Sobolev-type inequalities for a quadratic-plus-cubic potential on the line

(a) A particle on the line has H = −d²/dx² + V with V = |x|³ + x²/4 (ħ²/2m = 1). E₀ is its lowest energy. Bound E₀ from below by integrals over the classically allowed region.
(b) E₀ is its lowest energy among odd states. The rest is as in (a).

Bounds are rounded outwards (lower ones down, upper ones up), and integrals are rounded up. Gaps and percentages come from the rounded numbers as printed.

(a) The ground state has no node, so work among even states. By symmetry all formulas are written for x > 0.

On the line, a well −v binds with energy at most κ², where κ^(2p − 1) = Cₚ∫vᵖ, C₁ = 1/2, C₂ = 3/16 and C₃ = 5/36 (Keller's sharp form of Sobolev's inequality). V increases, so with μ = V(R) it is at least μ − v, where v = μ − V on |x| < R and 0 elsewhere.

With x = Rs, μ − V = a(1 − s³) + b(1 − s²), where a = R³ and b = R²/4. With Iₚ = ∫vᵖ over (0, R), E₀ ≥ μ − (2CₚIₚ)^(2/(2p − 1)).

I₁ = R(3a/4 + 2b/3) = 3R⁴/4 + R³/6. At R = 0.9, with each term rounded up, that is at most 0.4921 + 0.1215 = 0.6136, so E₀ ≥ 0.9³ + (1/4)·0.9² − (0.6136)² > 0.554.

I₂ = R(9a²/14 + 7ab/6 + 8b²/15) = 9R⁷/14 + 7R⁶/24 + R⁵/30. At R = 1.3, with each term rounded up, that is at most 4.034 + 1.408 + 0.124 = 5.566, so E₀ ≥ 1.3³ + (1/4)·1.3² − ((3/8)·5.566)^(2/3) > 0.986.

I₃ = R(81a³/140 + 67a²b/42 + 59ab²/40 + 16b³/35) = 81R¹⁰/140 + 67R⁹/168 + 59R⁸/640 + R⁷/140. At R = 1.5, with each term rounded up, that is at most 33.37 + 15.34 + 2.37 + 0.13 = 51.21, so E₀ ≥ 1.5³ + (1/4)·1.5² − ((5/18)·51.21)^(2/5) > 1.045.

Upper bound. The mean energy of any trial state is at least E₀. The state ψ = e^(−a²x²/2) has ⟨xⁿ⁺²⟩/⟨xⁿ⟩ = (n + 1)/(2a²) and ⟨x⟩ = 1/(√π·a), and kinetic energy a²/2. So ⟨H⟩ = a²/2 + 1/(√π·a³) + 1/(8a²), which has a minimum near a = 1.15, and a = 7/6 gives E₀ ≤ 49/72 + 216/(343√π) + 9/98 < 1.128.

So 1.045 ≤ E₀ ≤ 1.128, a gap of 7.4% of the zero-point energy. Numerically (uncertified) E₀ ≈ 1.1222. On the same scale the lower bounds 0.554, 0.986 and 1.045 miss it by 51%, 12% and 6.9%, and the upper by 0.52%.

(b) Writing ψ = xf(|x|) makes f a radial function in 3 dimensions, with ∇²f = f″ + 2f′/x and weight x². Below, x stands for |x|.

In the variable ln x, H ≥ μ says that the well x²(μ − V) binds with κ ≤ 1/2. V increases, so for μ = V(R) it is enough that Cₚ∫x^(2p − 1)(μ − V)ᵖ dx over (0, R) is at most (1/2)^(2p − 1).

With x = Rs, μ − V = a(1 − s³) + b(1 − s²), where a = R³ and b = R²/4. Let Iₚ = ∫x^(2p − 1)(μ − V)ᵖ over (0, R).

I₁ = R²(3a/10 + b/4) = 3R⁵/10 + R⁴/16. At R = 1.2, with each term rounded up, that is at most 0.7465 + 0.1296 = 0.8761, within the allowed 1, so E₀ ≥ 1.2³ + (1/4)·1.2² = 261/125 > 2.08.

I₂ = R⁴(9a²/140 + 13ab/126 + b²/24) = 9R¹⁰/140 + 13R⁹/504 + R⁸/384. At R = 1.2, with each term rounded up, that is at most 0.3981 + 0.1331 + 0.0112 = 0.5424, within the allowed 2/3, so E₀ ≥ 1.2³ + (1/4)·1.2² = 261/125 > 2.08.

I₃ = R⁶(a³/60 + 73a²b/1848 + 269ab²/8580 + b³/120) = R¹⁵/60 + 73R¹⁴/7392 + 269R¹³/137280 + R¹²/7680. At R = 1.1, with each term rounded up, that is at most 0.0697 + 0.0376 + 0.0068 + 0.0005 = 0.1146, within the allowed 9/40, so E₀ ≥ 1.1³ + (1/4)·1.1² = 3267/2000 > 1.63.

Upper bound. The state f = e^(−a²x²/2) has ⟨xⁿ⁺²⟩/⟨xⁿ⟩ = (n + 3)/(2a²) and ⟨x⟩ = 2/(√π·a), and kinetic energy 3a²/2. So ⟨H⟩ = 3a²/2 + 4/(√π·a³) + 3/(8a²), which has a minimum near a = 1.21, and a = 5/4 gives E₀ ≤ 75/32 + 256/(125√π) + 6/25 < 3.74.

So 2.08 ≤ E₀ ≤ 3.74, a gap of 45% of the height above the bottom of the well. Numerically (uncertified) E₀ ≈ 3.717. On the same scale the lower bounds 2.08, 2.08 and 1.63 miss it by 44%, 44% and 56%, and the upper by 0.62%.